Ising model on the compressed body-centred tetragonal lattice, with J₁, J₂, W₁, W₂ and h

The infinite compressed body-centred tetragonal lattice consists of the integer points (x, y, z) with all three coordinates even or all odd, with metric R² = 2x² + 2y² + z². Each site has a spin σ = ±1, and H = Σ J σᵢσⱼ + Σ W σᵢσⱼσₖ − Σ h σᵢ, counting each pair once, with couplings labelled by symmetry class. W₁ acts on every image of the triangle (0,0,0), (1,1,1), (0,0,2) (4 per site). W₂ acts on every image of the triangle (0,0,0), (2,0,0), (1,1,1) (8 per site).

class | R² | example | pairs per site
1 | 4 | (0,0,0) to (0,0,2) | 1
2 | 5 | (0,0,0) to (1,1,1) | 4

Bound the ground-state energy per site, E₀, for (J₁, J₂, W₁, W₂, h) = (3, 1, 1, −1, 2), (3, −1, −2, 1, 3) and (3, 1, −1, 1, 11).

With spatial averages M = ⟨σ⟩, C = ⟨σᵢσⱼ⟩ and T = ⟨σᵢσⱼσₖ⟩, the energy per site is E = J₁C₁ + 4J₂C₂ + 4W₁T₁ + 8W₂T₂ − hM. An inequality that holds in every state of a small cluster can be averaged over all the cluster's symmetry images. That makes it a linear constraint on these moments in any configuration, periodic or not. Below, a, b, c, … are the values on a cluster's sites, in order, and brackets give the classes of their pairs. Each step adds a constraint that the last optimum violates, and minimizes E again. The steps were picked from a wider search, with the final certificate known.

For (3, 1, 1, −1, 2), E = −2M + 3C₁ + 4C₂ + 4T₁ − 8T₂. Term by term, E ≥ −21 at the moments (M, C₁, C₂, T₁, T₂) = (1, −1, −1, −1, 1).
On the pair a (0,0,0), b (1,1,1) [in class 2], L₁ = ⟨(1−a)(1−b)⟩ = 1 − 2M + C₂ ≥ 0. It was −2 at the last optimum; now linear programming gives E ≥ −19 at (0, −1, −1, −1, 1).
On the triangle a (0,0,0), b (1,1,1), c (0,0,2) [ac in class 1; ab, bc in 2], ⟨(a+b+c)²⟩ = 3 + 2C₁ + 4C₂ ≥ 1, as the sum is odd, so L₂ = 1 + C₁ + 2C₂ ≥ 0. It was −2; now E ≥ −16 at (1/2, −1, 0, −1, 1).
On (0,0,0), (0,0,2) [in class 1], L₃ = ⟨(1−a)(1−b)⟩ = 1 − 2M + C₁ ≥ 0. It was −1; now E ≥ −15 at (1/3, −1/3, −1/3, −1, 1).
On (0,0,0), (2,0,0), (1,1,1), add these lines, whose means follow the arrows:
  −(a + b) → −2M
  ac + bc → 2C₂
  −2abc → −2T₂
Over 2³ states the least sum is −2, so L₄ = 1 − M + C₂ − T₂ ≥ 0. It was −2/3, but (0, −1, 0, −1, 1) still reaches −15.
On (0,0,0), (1,1,1), (0,0,2) [ac in 1; ab, bc in 2; abc in T₁], L₅ = ⟨(1+a)(1+b)(1+c)⟩ = 1 + 3M + C₁ + 2C₂ + T₁ ≥ 0. It was −1; now E ≥ −97/7 at (1/7, −5/7, 1/7, −1, 1).
On the sites of L₅, L₆ = ⟨(1−a)(1+b)(1−c)⟩ = 1 − M + C₁ − 2C₂ + T₁ ≥ 0. It was −8/7; now E ≥ −12 at (0, 0, 0, −1, 1).
On the tetrahedron a (0,0,0), b (2,0,0), c (1,−1,1), d (1,1,1), add:
  ac + ad + bc + bd → 4C₂
  −2(abc + abd + acd + bcd) → −8T₂
Over 2⁴ states the least sum is −4, so L₇ = 1 + C₂ − 2T₂ ≥ 0. It was −1; now E ≥ −29/3 at (1/3, −1/3, −1/3, −1, 1/3).
The certificate is E + 29/3 = (4/3)L₂ + (1/3)L₃ + (4/3)L₆ + 4L₇ + (8/3)(1 + T₁), in which no term is negative. From above, a search of periodic cells suggests σ = −1 only where z ≡ 0 mod 3 (3-site cell). Per cell 2 of 3 and 8 of 12 pairs are antiparallel, which matches the optimum, so E₀ = −29/3.
Relative to the ordering energy (a uniformly random configuration’s energy minus this one’s), 29/3, the gap went 117%, 97%, 66%, 55%, 55%, 43%, 24%, 0, and dropping one constraint reopens it to 14% (L₆) or 24% (L₇). Dropping just L₂ or L₃ costs nothing. For general couplings the multipliers are (2J₁ + 2J₂ + 2W₂ − h)/3 on L₂, (2J₂ + 2W₂ + 2h − J₁)/3 on L₃, (2J₁ − 4J₂ − 4W₂ − h)/3 on L₆, −4W₂ on L₇ and (4J₂ + 12W₁ + 4W₂ + h − 2J₁)/3 on (1 + T₁). Varying h alone, the proof holds for 3/2 ≤ h ≤ 6.

For (3, −1, −2, 1, 3), E = −3M + 3C₁ − 4C₂ − 8T₁ + 8T₂. With L₁ to L₇, E ≥ −21 at (0, −1, 1/2, 1, −1).
On the sites of L₂, (a−b+c)² ≥ 1 gives L₈ = 1 + C₁ − 2C₂ ≥ 0. It was −1; now E ≥ −20 at (1, 1, 1, 1, −1).
On the sites of L₄, add:
  −(a + b) → −2M
  −(ac + bc) → −2C₂
  2abc → 2T₂
Over 2³ states the least sum is −2, so L₉ = 1 − M − C₂ + T₂ ≥ 0. It was −2; now E ≥ −19 at (0, −1, 0, 1, −1).
On the sites of L₅, L₁₀ = ⟨(1+a)(1−b)(1+c)⟩ = 1 + M + C₁ − 2C₂ − T₁ ≥ 0. It was −1; now E ≥ −88/5 at (1/5, −3/5, −1/5, 1, −1).
On the sites of L₅, L₁₁ = ⟨(1−a)(1−b)(1−c)⟩ = 1 − 3M + C₁ + 2C₂ − T₁ ≥ 0. It was −8/5; now E ≥ −16 at (0, 0, 0, 1, −1).
On the tetrahedron a (1,1,−1), b (0,0,0), c (2,0,0), d (1,1,1), add:
  −(b + c) → −2M
  2ad → 2C₁
  −(ab + ac + bd + cd) → −4C₂
  −(abd + acd) → −2T₁
  2(abc + bcd) → 4T₂
Over 2⁴ states the least sum is −2, so L₁₂ = 1 − M + C₁ − 2C₂ − T₁ + 2T₂ ≥ 0. It was −2; now E ≥ −34/3 at (−1/3, 1/3, −2/3, 1, −1).
On the sites of L₁, L₁₃ = ⟨(1+a)(1+b)⟩ = 1 + 2M + C₂ ≥ 0. It was −1/3; now E ≥ −56/5 at (−1/5, 3/5, −3/5, 1, −1).
On (0,0,0), (1,1,1), (0,0,2) [ac in class 1; abc in T₁], ⟨(1−a)(1+b)(1+c) + (1+a)(1+b)(1−c)⟩ = 2 + 2M − 2C₁ − 2T₁, so L₁₄ = 1 + M − C₁ − T₁ ≥ 0. It was −4/5; now E ≥ −28/3 at (−1/3, −1/3, −1/3, 1, −1/3).
The certificate is E + 28/3 = (4/3)L₂ + (2/3)L₁₁ + 4L₁₂ + 3L₁₄ + (1/3)(1 − T₁). Take σ = +1 only where z ≡ 0 mod 3 (3-site cell). Per cell 2 of 3 and 8 of 12 pairs are antiparallel, which matches the optimum, so E₀ = −28/3.
Relative to the ordering energy, 28/3, the gap went 125%, 114%, 104%, 89%, 71%, 21%, 20%, 0, and dropping one constraint reopens it to 11% (L₁₁), 71% (L₁₂) or 20% (L₁₄). Dropping just L₂ costs nothing. As T₂ = −1/3 + (1/3)L₂ + (1/6)L₁₁ + (1/2)L₁₂ + L₁₄ − (5/3)(1 − T₁), any configuration within ε of E₀ has −1/3 − 5ε ≤ T₂ ≤ −1/3 + (1/3)ε.

For (3, 1, −1, 1, 11), E = −11M + 3C₁ + 4C₂ − 4T₁ + 8T₂. With L₁ to L₁₄, E ≥ −34/3 at (1/3, 1, −1/3, 1/3, −1).
On the sites of L₇, add:
  ac + ad + bc + bd → 4C₂
  2(abc + abd + acd + bcd) → 8T₂
Over 2⁴ states the least sum is −4, so L₁₅ = 1 + C₂ + 2T₂ ≥ 0. It was −4/3; now E ≥ −17/2 at (1/2, 1, 0, 1/2, −1/2).
The certificate is E + 17/2 = (11/8)L₉ + (45/16)L₁₁ + (19/16)L₁₂ + (17/8)L₁₅ + (1 − C₁). Take σ = −1 only at (0,0,0), with periods (0,0,2), (2,2,0), (2,−2,0) (4-site cell). Per cell 0 of 4 and 8 of 16 pairs are antiparallel, which matches the optimum, so E₀ = −17/2.
Relative to the ordering energy, 17/2, the gap went 33%, 0, and dropping one constraint reopens it to 33% (L₁₁), 13% (L₁₂) or 33% (L₁₅). Dropping just L₉ costs nothing. The simpler choice of σ = +1 only where z ≡ 0 mod 3 (3-site cell) has moments (−1/3, −1/3, −1/3, 1, −1/3), so the certificate's nonzero terms are L₉ = 4/3 and 1 − C₁ = 4/3, and it lies (11/8)·(4/3) + 4/3 = 19/6 above the lower bound.

The searches whose results were kept took 1 s.